Weighted clusters for a compass-type model on the J₁–J₂–J₃ square lattice, K = (−1, −0.3, −0.6)

Spins 1/2 with Pauli matrices σ = (X, Y, Z) sit on the infinite J₁–J₂–J₃ square lattice. Its 2D cell has two sites (A1, A2), and A2(1,0) is A2 shifted by (1,0) cells. Each cell's twelve bonds form three symmetry classes:
class 1, K₁ = −1: x-bonds A1–A2, A1–A2(1,0), A1–A2(0,1), A1–A2(1,1) (first neighbours, making a connected net)
class 2, K₂ = −0.3: y-bonds A1–A1(1,0), A1–A1(0,1); z-bonds A2–A2(1,0), A2–A2(0,1) (second neighbours, making separate nets)
class 3, K₃ = −0.6: y-bonds A1–A1(1,1), A1–A1(1,−1); z-bonds A2–A2(1,1), A2–A2(1,−1) (third neighbours, making separate nets)
H = Σ K σᵞᵢσᵞⱼ counts each bond once. Here γ is the bond's own axis. Bound the ground-state energy per site, e.

Bounds are rounded outwards (lower ones down, upper ones up). Unless stated otherwise, gaps and percentages come from the printed numbers.

Let k₁, k₂, k₃ be the means of ⟨σᵞσᵞ⟩ over each class. Then e = −2k₁ − 0.6 k₂ − 1.2 k₃. A symmetry that permutes the bonds' axes permutes X, Y and Z with them, by a rotation that includes time reversal if the permutation is odd. A site's half of its bonds splits by axis into anticommuting sums, with norms (2, 1.8) at A1. Their squares add, so e ≥ −√(2² + 1.8²) ≥ −2.6908.

Any state bounds e from above. These repeat a unit along the given cell vectors, perhaps with commuting or disjoint gates on top, so that interval arithmetic can evaluate them on the infinite lattice.
optimized unit | repeated by | e ≤
two unentangled spins | (1,0) (0,1) | −2 + 10⁻⁶
two spins with 12 commuting gates exp(−iθSᶻSᶻ), one a bond, in local axes | (1,0) (0,1) | −2.0618
one 16-site cluster | (2,2) (2,−2) | −2.0317
one 16-site cluster joined by four 4-site gates | (2,−2) (1,3) | −2.0410

For Anderson's cluster bound, spread one cell's total couplings, −4 for k₁, −1.2 for k₂ and −2.4 for k₃, over the matching terms in a cluster, to make an operator W. Averaged over its symmetry copies, ⟨W⟩ = 2e in the ground state, so e ≥ λ/2 for its lowest eigenvalue λ. The weights can be tuned, and other terms added with weights that cancel over equivalent places, since neither changes that average. These are five of 38 clusters tried with tuned weights, each the best trade-off of bound and simplicity in its size range, except III, picked as a weaker contrast:
I, a square with two of its 24 neighbours: A1, A2, A2(1,−1), A1(1,−1), A1(0,−1), A2(1,0)
II, a triangle with five of its 18 neighbours: A1, A2, A1(0,−1), A2(1,0), A1(−1,0), A1(−1,−1), A2(1,1), A2(1,−1)
III, a tetrahedron with four of its 21 neighbours: A1, A1(1,0), A1(0,−1), A1(1,−1), A2, A2(2,0), A2(1,1), A2(1,−1)
IV, a triangle with eight of its 18 neighbours: A1, A2, A1(0,−1), A2(1,0), A2(−1,0), A1(−1,0), A1(−1,−1), A1(1,0), A1(1,−1), A2(1,1), A2(1,−1)
V, a class-2 bond with twelve of its 16 neighbours: A1, A1(1,0), A2(1,0), A2(1,1), A1(−1,0), A1(2,0), A1(0,1), A1(0,−1), A1(1,1), A1(1,−1), A2, A2(0,1), A2(2,0), A2(2,1)

The table has certified lower bounds on e, with the number of free weights in brackets. The gap is from a row's best bound to the best trial state's energy, relative to that energy's magnitude, 2.0618.
cluster | sites | bonds by class | equal weights | tuned weights | added pair terms | added four-site terms | gap | seconds
I | 6 | 7+4+2 | −2.3965 | −2.3426 (2) | −2.3426 (5) | −2.3346 (10) | 13% | 0.2
II | 8 | 8+7+4 | −2.2973 | −2.2582 (8) | −2.2514 (33) | not run | 9.2% | 0.4
III | 8 | 8+4+6 | −2.2908 | −2.2897 (1) | −2.2827 (5) | −2.2778 (10) | 10% | 0.6
IV | 11 | 14+11+6 | −2.2371 | −2.1818 (15) | −2.1711 (73) | not run | 5.3% | 31
V | 14 | 20+16+12 | −2.1793 | −2.1531 (12) | −2.1402 (64) | not run | 3.8% | 33
On V, tuned weights close 22% of the gap from −2.1793 and added pair terms 11%.

Number the sites of V from 1 to 14. Each row's terms share its weight evenly.
for | terms | equal weight | mean in a ground state of that W | tuned weight
k₁ | 1–3, 1–4, 2–3, 2–4 | −0.8 | 0.811 | −1.75
k₁ | 1–11, 1–12, 2–13, 2–14 | −0.8 | 0.832 | −0.59
k₁ | 3–8, 3–10, 4–7, 4–9 | −0.8 | 0.787 | −1.2
k₁ | 5–11, 5–12, 6–13, 6–14 | −0.8 | 0.813 | −0.2
k₁ | 7–12, 8–11, 9–14, 10–13 | −0.8 | 0.806 | −0.26
k₂ | 1–2 | −0.075 | 0.263 | −0.15
k₂ | 1–5, 2–6 | −0.15 | 0.278 | −0.14
k₂ | 1–7, 1–8, 2–9, 2–10 | −0.3 | 0.293 | −0.32
k₂ | 3–4 | −0.075 | 0.214 | −0.22
k₂ | 3–11, 3–13, 4–12, 4–14 | −0.3 | 0.203 | −0.39
k₂ | 7–9, 8–10 | −0.15 | 0.327 | −0.01
k₂ | 11–12, 13–14 | −0.15 | 0.217 | 0.03
k₃ | 1–9, 1–10, 2–7, 2–8 | −0.8 | 0.343 | −1.01
k₃ | 3–12, 3–14, 4–11, 4–13 | −0.8 | 0.265 | −1.16
k₃ | 5–7, 5–8, 6–9, 6–10 | −0.8 | 0.406 | −0.23
Equal weights let k₃ be 0.265 on 3–12 but 0.406 on the equivalent 5–7. Tuning gives these two terms the weights −0.29 and −0.058, and both means become 0.302 in a mixture of the tuned W's lowest states. With these rounded weights, interval Cholesky factorization proves W ≥ −4.3062, so e ≥ −2.1531.

That optimum still tells apart operators that the lattice makes equivalent. Added terms equalize the sets (a), (b) and (c) in turn, each the best of up to four tried, using ten of the 52 further free weights.
set | added terms | mean just before its turn | weight
(a) | X₁X₆, X₂X₅ | 0.805 | −0.25
(a) | X₇X₈, X₉X₁₀ | 0.818 | −0.06
(a) | X₁₁X₁₃, X₁₂X₁₄ | 0.851 | 0.31
(b) | Z₅Z₉, Z₅Z₁₀, Z₆Z₇, Z₆Z₈ | −0.062 | 0.04
(b) | Z₇Z₁₀, Z₈Z₉ | −0.053 | 0.08
(b) | Y₁₁Y₁₄, Y₁₂Y₁₃ | −0.146 | −0.12
(c) | Z₁Z₂ | −0.067 | 0.05
(c) | Z₂Z₆, Z₁Z₅ | −0.061 | 0.06
(c) | Z₁Z₇, Z₂Z₉, Z₁Z₈, Z₂Z₁₀ | −0.062 | 0.44
(c) | Y₃Y₄ | −0.077 | −0.16
(c) | Y₃Y₁₃, Y₄Y₁₄, Y₃Y₁₁, Y₄Y₁₂ | −0.078 | −0.43
(c) | Z₇Z₉, Z₈Z₁₀ | −0.059 | 0.12
(c) | Y₁₁Y₁₂, Y₁₃Y₁₄ | −0.084 | −0.08
The 15 earlier weights are now −1.7, −0.92, −0.96, −0.09, −0.33, −0.22, −0.21, 0.02, −0.29, −0.61, 0.04, 0.07, −1.32, −0.76, −0.32. With this rounding, W ≥ −4.2899, so e ≥ −2.1450, a gain of 0.0081. With unrounded weights, the three steps bring 37%, 30% and 33% of the gain. The table's −2.1402 comes from a separate certificate, with all 64 free weights tuned to seven decimals.

The best lower bound is the table's entry for V with added pair terms, whose certificate isn't printed. So −2.1402 ≤ e ≤ −2.0618, which is 0.0618 to 0.1402 below the unentangled state's −2.
uncertified mean | optimum of cluster V | best trial state | difference × coefficient in e
k₁ | 0.8423 | 0.9660 | −0.2474
k₂ | 0.2045 | 0.0580 | 0.0879
k₃ | 0.2774 | 0.0791 | 0.2380
The last column adds up to 0.0785, which differs from cluster V's gap of 0.0784 owing to rounding.

Retuning cluster IV, without added terms, at other values of K₂ gives these bounds, beside its uncertified means:
K₂ | e ≥ | k₁ | k₂ | k₃
−0.9 | −3.1124 | 0.14 | 0.95 | 0.95
−0.7 | −2.7402 | 0.19 | 0.91 | 0.91
−0.5 | −2.3961 | 0.34 | 0.77 | 0.79
−0.1 | −2.1164 | 0.92 | 0.07 | 0.22
0.1 | −2.1164 | 0.92 | −0.07 | 0.22
0.5 | −2.3961 | 0.34 | −0.77 | 0.79
Used as a trial state at another K₂, the original ground state has energy e + (2k₂)(K₂ + 0.3), which can't be below that row's bound. Since e ≤ −2.0618, K₂ = 0.1 gives k₂ ≥ (−2.1164 + 2.0618)/0.8 ≥ −0.069 and K₂ = −0.5 gives k₂ ≤ (−2.3961 + 2.0618)/(−0.4) ≤ 0.836.